Free energy of a spin-1/2 Heisenberg cluster on a bipyramid over a 6-gon

Quantum spins a, b, c, d, e, f, g, h of size 1/2 have H = ΣJ S·S′ = a·b + a·c + a·d + a·e + a·f + a·g + b·h + c·h + d·h + e·h + f·h + g·h + 3 (b·c + b·g + c·d + d·e + e·f + f·g). With ħ and Boltzmann's constant 1, bound F = −T ln Z at T = 2.

Bounds are rounded outwards (lower ones down, upper ones up), and the gaps between them come from the printed numbers.

There are 2⁸ = 256 states. With X = S(S + 1) = 3/4, the means mₙ of Hⁿ over them are m₁ = 0, m₂ = ΣJ²XX′/3 = (12×(3/4)² + 6×9×(3/4)²)/3 = 99/8 and, with twelve triangles, m₃ = (2/3)ΣΠ(JX) − ΣJ³XX′/6 = (2/3)(12×81/64) − (783/8)/6 = −99/16. Exact integer traces give the next ones as 12681/32, −855/2, 2383461/128, −2020851/64.

Adding angular momenta, a·(b + c + d + e + f + g) ≥ −2, 3 c·(b + d) ≥ −3, 3 g·(b + f) ≥ −3, h·(b + c + d + e + f + g) ≥ −2 and 3 e·(d + f) ≥ −3, so H ≥ −13. Parallel spins give the ceiling 15/2.

Z/256 is the mean over the spectrum of φ(x) = exp(−(1/2)x), whose derivatives alternate in sign. A Gauss, Radau or Lobatto rule replaces the spectrum by a few weighted nodes with the same first K moments. It fixes none, one or both of those two ends as nodes, and the others are the roots of an orthogonal polynomial. By Hermite's remainder it overestimates Z if it has a node at −13, and otherwise underestimates it.
K = 2: Radau gives (99/1451) φ(−13) + 0.9318 φ(99/104) ≈ 45.38 + 0.58, so F ≥ −18.746.
   Radau gives (50/61) φ(−33/20) + (11/61) φ(15/2) ≈ 1.8704 + 0.0042, so F ≤ −12.347.
K = 3: Lobatto gives 0.027518 φ(−13) + 0.8431 φ(−165/227) + 0.1294 φ(15/2) ≈ 18.303 + 1.213 + 0.003, so F ≥ −17.034.
   Gauss, from the roots of 8x² + 4x − 99, gives 0.4646 φ((−1 − √199)/4) + 0.5354 φ((−1 + √199)/4) ≈ 3.070 + 0.104, so F ≤ −13.400.
K = 4: Radau, from the roots of 26422x² − 31171x − 284724, gives 0.0092128 φ(−13) + 0.56505 φ(−2.7454) + 0.4257 φ(3.925) ≈ 6.1278 + 2.2297 + 0.0598, so F ≥ −15.351.
   Radau, from the roots of 2794x² + 9932x − 20493, gives 0.2878 φ(−5.017) + 0.6455 φ(1.462) + 0.06669 φ(15/2) ≈ 3.536 + 0.311 + 0.002, so F ≤ −13.785.
K = 5: Lobatto, from the roots of x² + 2.1788x − 8.3348, gives 0.0035113 φ(−13) + 0.36457 φ(−4.1751) + 0.5763 φ(1.996) + 0.05564 φ(15/2) ≈ 2.3355 + 2.9403 + 0.2124 + 0.0013, so F ≥ −14.497.
   Gauss, from the roots of x³ + 0.63650x² − 31.704x − 1.6891, gives 0.18227 φ(−5.9326) + 0.6095 φ(−0.05323) + 0.2082 φ(5.349) ≈ 3.540 + 0.626 + 0.014, so F ≤ −13.950.
K = 6: Radau, from the roots of x³ − 1.52218x² − 29.1578x + 21.5728, gives 0.0016808 φ(−13) + 0.255584 φ(−5.06924) + 0.5913 φ(0.7255) + 0.15147 φ(5.866) ≈ 1.1180 + 3.2233 + 0.4114 + 0.0081, so F ≥ −14.212.
   Radau, from the roots of x³ + 5.90571x² − 12.9737x − 40.3370, gives 0.09542408 φ(−6.937684) + 0.452164 φ(−1.94987) + 0.40933 φ(2.9818) + 0.04308 φ(15/2) ≈ 3.06307 + 1.19868 + 0.09217 + 0.00101, so F ≤ −14.032.

Twenty traces took 0.03 s. Gaps are relative to −T ln 256 − F, which is 2.97 at the last row's midpoint, and K = 11 is skipped.
K | F ≥ | F ≤ | gap
6 | −14.212 | −14.032 | 6.1%
7 | −14.086 | −14.049 | 1.2%
8 | −14.0649 | −14.0558 | 0.31%
9 | −14.0577 | −14.0565 | 0.040%
10 | −14.05703 | −14.05678 | 0.0084%
12 | −14.0568070 | −14.0568028 | 0.00014%
13 | −14.05680346 | −14.05680315 | 1.0×10⁻⁵%
For the lower bound at K = 6, the bond-by-bond floor −45/2 gives −15.233, and the floor −8.41 from a certified diagonalization gives −14.078.

The susceptibility has χT = tr M²e^(−H/T)/Z, with M = ΣSᶻ. The same rules bound that trace, on the spectrum weighted by M², and it is divided by the opposite bound on Z. The mean of M² over all states is ΣX/3 = 2, that of M²H is (2/9)ΣJXX′ = 15/4, and higher powers of H give 123/4, 3981/32, 35289/32, 728835/128. With K = 12:
T | F ≥ | F ≤ | χT ≥ | χT ≤
8 | −45.146 | −45.145 | 1.578 | 1.579
4 | −23.744 | −23.743 | 1.250 | 1.251
2 | −14.057 | −14.056 | 0.832 | 0.833
1 | −10.417 | −10.413 | 0.526 | 0.531
1/2 | −9.70 | −9.23 | 0.17 | 1.92